An infinite checkered ladder of AlSb, with a cell of 9.9 bohr and model ions

The chain runs along x with period a = 9.9 bohr, and each cell holds Al at (0, 2.5, 0), (1/2, −2.5, 0) and Sb at (0, −2.5, 0), (1/2, 2.5, 0), given as (x/a, y, z) with y and z in bohr. The atoms are clamped model ions, with Z = 3, r_c = 1.15 for Al, and Z = 5, r_c = 1.05 for Sb. They repel as point charges, and attract an electron by −Z[erf(2r/r_c + 2) + erf(2r/r_c − 2)]/2r. Electrons, N = 16 per cell, move in all of three-dimensional space with kinetic energy p²/2 and repulsion 1/r (atomic units). Bound the ground-state energy per cell, e, in the limit of long periodic supercells. Then do the same for a second geometry (alternating linear chain), with N = 8. That chain runs along x with period a = 9.4 bohr, and each cell holds Al at (0, 0, 0) and Sb at (1/2, 0, 0), given as (x/a, y, z) with y and z in bohr.

Bounds are rounded outwards (lower ones down, upper ones up). Gaps, percentages and bounds on energy differences come from the printed numbers.

From below. Replace the repulsion by erf(r/s)/r with s = 1.9, which is smaller and has a positive Fourier transform. Its energy then lies above its tangent at any reference charge (Onsager). Neutralize each ion by Gaussian clouds ∝ exp(−r²/w²), with the charges Al 3 (w = 2.5); Sb 5 (w = 2). The electrons become independent, and a cloud of charge q adds q erf(r/√(w² + s²))/r to its ion's potential, which makes it short-ranged:

r | 0.6 | 1 | 2 | 4 | 5
Al | 0.62 | −0.026 | −0.52 | −0.054 | −0.015
Sb | 1.1 | −0.27 | −0.75 | −0.050 | −0.010

The constants per cell are −N/(s√π) = −4.751 for the electrons' self-energy, −10.809 for the clouds', and 1.133 from the leftover repulsions Σqq′ erfc(d/√(w² + w′² + s²))/d between sites at distance d. They come from these pairs, at unrounded d:

pair | d | number per cell | energy
Al–Sb | 4.950 | 4 | 0.728
Al–Sb | 5.000 | 2 | 0.345
Al–Al | 7.036 | 2 | 0.034
Sb–Sb | 7.036 | 2 | 0.025
others | – | – | 0.001

Neumann walls can only lower the levels, so cut space at a centred tube of cross-section 17 × 12. Outside it the potential exceeds −0.011, so nothing there lies below the Fermi level, −0.0949. Each screened ion's potential is negative from the walls on, so adding its mirror images lowers the potential inside and makes it periodic. Those bands are certified with 3557 cosine and plane waves, where a Schur complement for the others costs 0.0044, and on 16 k-points, where concavity in k costs 0.0031. With both allowances they sum to at least −3.937, and the occupied ones, with all but the farthest waves' part of that complement, are:

band | parity | near k = 0 | sampled range | electrons | energy
1 | even in z | −0.476 | −0.476 to −0.444 | 2 | −0.927
2 | even in z | −0.407 | −0.437 to −0.407 | 2 | −0.835
3 | even in z | −0.253 | −0.295 to −0.253 | 2 | −0.564
4 | even in z | −0.221 | −0.281 to −0.203 | 2 | −0.483
5 | even in z | −0.193 | −0.203 to −0.139 | 2 | −0.337
6 | even in z | −0.177 | −0.177 to −0.128 | 2 | −0.304
7 | odd in z | −0.154 | −0.154 to −0.121 | 2 | −0.283
8 | odd in z | −0.095 | −0.114 to −0.095 | 1.75 | −0.176
9 | even in z | −0.096 | −0.096 to −0.014 | 0.25 | −0.024
The energies total −3.933. Concavity, the farthest waves and rounding take off another 0.004.

From above. Take Bloch orbitals that vanish on the walls (3075 waves, periodic parts frozen around each of 6 k-points). Confining the electric field to the tube can only raise its energy (Thomson), which bounds the electrostatics by an Ewald sum over mirror images, whose cores only repel. The freezing damps exchange at separation r by no more than a factor 1 − (r/32)², and what lies beyond is negative and dropped.

trial state | kinetic | ions and Hartree ≤ | exchange ≤ | e ≤ | time
unpolarized | 4.861 | −15.910 | −3.636 | −14.68 | 6 s

The lower bound depends on the clouds as follows, each with its own s. The sums list the three constants in the order above, and gaps are relative to the trial state's exchange energy.

clouds | s | constants + bands | e ≥ | gap to −14.68, over 3.636 | time
points (w = 0) | 2.7 | −3.343 − 14.209 + 0.171 − 2.800 | −20.19 | 152% | 9 s
Al 3 (w = 2.5); Sb 5 (w = 2) | 1.9 | −4.751 − 10.809 + 1.133 − 3.937 | −18.37 | 101% | 7 s

At fixed clouds, s trades two losses, measured here in the best trial state: the dropped repulsion erfc(r/s)/r, mirror images included, and the energy of the density's fluctuations about its mean.

s | dropped repulsion | fluctuations | constants + bands | e ≥
0.85 | 0.293 | 7.24 | −10.620 − 12.344 + 0.637 − 0.823 | −23.15
1.3 | 0.698 | 3.83 | −6.944 − 11.758 + 0.794 − 1.631 | −19.54
1.9 | 1.51 | 2.02 | −4.751 − 10.809 + 1.133 − 3.937 | −18.37
2.4 | 2.40 | 1.31 | −3.761 − 9.981 + 1.541 − 6.541 | −18.75
2.8 | 3.22 | 0.980 | −3.224 − 9.340 + 1.953 − 8.855 | −19.47

The walls can also be moved in. The spreads are the electrons' uncertified rms y and z.

tube | potential outside ≥ | e ≥ (Neumann) | spread | e ≤ (Dirichlet) | spread
12 × 7 | −0.41 | −21.15 | some at the floor | −13.82 | 2.77, 1.31
15 × 10 | −0.050 | −18.42 | 2.83, 1.63 | −14.60 | 2.91, 1.51
17 × 12 | −0.011 | −18.37 | 2.81, 1.60 | −14.68 | 2.94, 1.56

So −18.37 ≤ e ≤ −14.68, a gap of 0.231 per electron. Per cell it is 101% of the trial exchange energy and 25% of the upper bound's size. Narrowing the tube to 12 × 7 costs 2.78 below and 0.86 above, and there the proved floor outside, which is not sharp, limits the Fermi level. At s = 1.9 the two losses make up 40.9% and 54.7% of the gap, and the band sum's allowances 0.2%, which leaves 4.2% for the rest.

The second chain. With s = 2 and the clouds Al 1.6 (w = 2.2) + 1.4 (w = 3.1); Sb 2.8 (w = 2) + 2.2 (w = 1.9), the pair terms include 0.543 from 2 Al–Sb at 4.700 and 0.002 from 1 Al–Al at 9.400. In a tube of 12 × 12, the floor outside is −0.0083 and the bands fill to −0.126:

band | parity | near k = 0 | sampled range | electrons | energy
1 | even in y, even in z | −0.461 | −0.461 to −0.446 | 2 | −0.907
2 | even in y, even in z | −0.247 | −0.323 to −0.247 | 2 | −0.578
3 | even in y, even in z | −0.146 | −0.146 to 0.021 | 0.5 | −0.070
4 | odd in y, even in z | −0.145 | −0.145 to −0.124 | 1.75 | −0.240
5 | even in y, odd in z | −0.145 | −0.145 to −0.124 | 1.75 | −0.240
The energies total −2.035. Concavity, the farthest waves and rounding take off another 0.002.

trial state | kinetic | ions and Hartree ≤ | exchange ≤ | e ≤ | time
unpolarized | 2.406 | −7.917 | −1.779 | −7.29 | 2 s

clouds | s | constants + bands | e ≥ | gap to −7.29, over 1.779 | time
points (w = 0) | 2.9 | −1.556 − 6.615 + 0.140 − 1.951 | −9.99 | 152% | 2 s
Al 3 (w = 2.6); Sb 5 (w = 2) | 2 | −2.257 − 5.285 + 0.535 − 2.083 | −9.09 | 101% | 2 s
Al 1.6 (w = 2.2) + 1.4 (w = 3.1); Sb 2.8 (w = 2) + 2.2 (w = 1.9) | 2 | −2.257 − 5.340 + 0.545 − 2.037 | −9.09 | 101% | 2 s

s | dropped repulsion | fluctuations | constants + bands | e ≥
0.9 | 0.157 | 3.37 | −5.015 − 6.189 + 0.339 − 0.440 | −11.31
1.4 | 0.382 | 1.73 | −3.224 − 5.837 + 0.412 − 0.919 | −9.57
2 | 0.769 | 0.940 | −2.257 − 5.340 + 0.545 − 2.037 | −9.09
2.5 | 1.16 | 0.624 | −1.805 − 4.919 + 0.694 − 3.231 | −9.27
3 | 1.60 | 0.440 | −1.505 − 4.521 + 0.875 − 4.511 | −9.67

tube | potential outside ≥ | e ≥ (Neumann) | spread | e ≤ (Dirichlet) | spread
7 × 7 | −0.23 | −9.61 | some at the floor | −6.66 | 1.31, 1.31
10 × 10 | −0.033 | −9.13 | 1.62, 1.62 | −7.22 | 1.52, 1.52
12 × 12 | −0.0083 | −9.09 | 1.59, 1.59 | −7.29 | 1.62, 1.53

So −9.09 ≤ e ≤ −7.29, a gap of 0.225 per electron. Per formula unit (2 in the first cell and 1 in the second), the second energy minus the first lies between −1.75 and 1.90, though the upper bounds alone differ by 0.05.